Frustrating spins 1/2 and 3/2 on an edge-capped square

Sites 1, 2, 5 have spin s = 1/2; sites 3, 4 have spin s = 3/2. H = Σ J Sᵢ·Sⱼ over 6 bonds:
J = 3 on 1–5, 2–5
J = 2 on 1–4, 2–3
J = x on 1–2, 3–4
As x rises from 0, bound the first point x* at which the ground state's total spin changes.

Bounds are rounded outwards (lower ones down, upper ones up), and the intercepts and slopes of the states' lines are rounded up. Percentages come from the printed bounds.

Write H = A + xB. For x ≤ 0, Lieb–Mattis applies to the sublattices {1,2} and {3,4,5}, of spins 2×1/2 = 1 and 2×3/2 + 1/2 = 7/2, so S = 5/2. Let E be the lowest energy with S = 5/2, and F that of the other 4 sectors. Certified diagonalization (<0.1 s) gives, at x = 0:
S | multiplets | energy ≥ | slope ⟨B⟩ ≤
1/2 | 6 | −5.882 | −2.974
3/2 | 8 | −6.285 | −1.037
5/2 | 7 | −6.656 | 2.134
7/2 | 4 | −1.887 | 2.501
9/2 | 1 | 4.499 | 2.501

Split B into solvable pieces:
  S₁·S₂ ≥ −(1/2)×(1/2 + 1) = −0.75
  S₃·S₄ ≥ −(3/2)×(3/2 + 1) = −3.75
So B ≥ −0.75 − 3.75 = −4.5. By Weyl, F ≥ −6.285 − 4.5x while E's state at x = 0 gives E ≤ −6.655 + 2.134x, so x* ≥ 0.37/6.634 ≥ 0.0557.

E and F are concave, so they lie above their chords and below their states' lines ⟨A⟩ + x⟨B⟩. The spin holds while one of E's lines is under F's chords, and has changed once one of F's lines is under E's chords. A coarse scan first finds the spin changed at x = 1, so start there.
x = 1: E ≥ −4.994 with line −5.8 + 0.807x, and F ≥ −8.98 (S = 1/2) with line −5.743 − 3.235x.
  −6.655 + 2.134x minus F's chord is −0.37 at 0 and 4.459 at 1, so x* ≥ 1×0.37/4.829 ≥ 0.076.
  S = 3/2's line from x = 0, −6.284 − 1.037x, minus E's chord is 0.372 at 0 and −2.327 at 1, so x* ≤ 1×0.372/2.699 ≤ 0.138.
x = 0.1: E ≥ −6.445 with line −6.652 + 2.084x, and F ≥ −6.391 (S = 3/2) with line −6.281 − 1.085x.
  [0, 0.1] is safe: at worst, at 0.1, −6.443 < −6.391.
  −6.652 + 2.084x minus F's chord is −0.0526 at 0.1 and 4.412 at 1, so x* ≥ 0.1 + 0.9×0.0526/4.4646 ≥ 0.1106.
  −6.281 − 1.085x minus E's chord is 0.0555 at 0.1 and −2.372 at 1, so x* ≤ 0.1 + 0.9×0.0555/2.4275 ≤ 0.1206.
x = 0.125: E ≥ −6.3922 with line −6.6508 + 2.0697x, and F ≥ −6.4179 (S = 3/2) with line −6.2804 − 1.0987x.
  −6.6508 + 2.0697x minus F's chord is −0.05283 at 0.1 and 0.0258125 at 0.125, so x* ≥ 0.1 + 0.025×0.05283/0.0786425 ≥ 0.1167.
  −6.2804 − 1.0987x minus E's chord is 0.05473 at 0.1 and −0.0255375 at 0.125, so x* ≤ 0.1 + 0.025×0.05473/0.0802675 ≤ 0.1171.

So 0.1167 ≤ x* ≤ 0.1171. The width is 0.34% of the lower end, and Weyl's bound reached 48% of that end. To first order in x, S = 3/2 would cross at (−6.285 + 6.656)/(2.134 + 1.037) ≈ 0.117. Classical spins start to cant near 0.106. Further diagonalization finds a ground state with S = 3/2 at x = 0.118; S = 1/2 at x = 1, 2, 3, 4, 6, 10 and 20.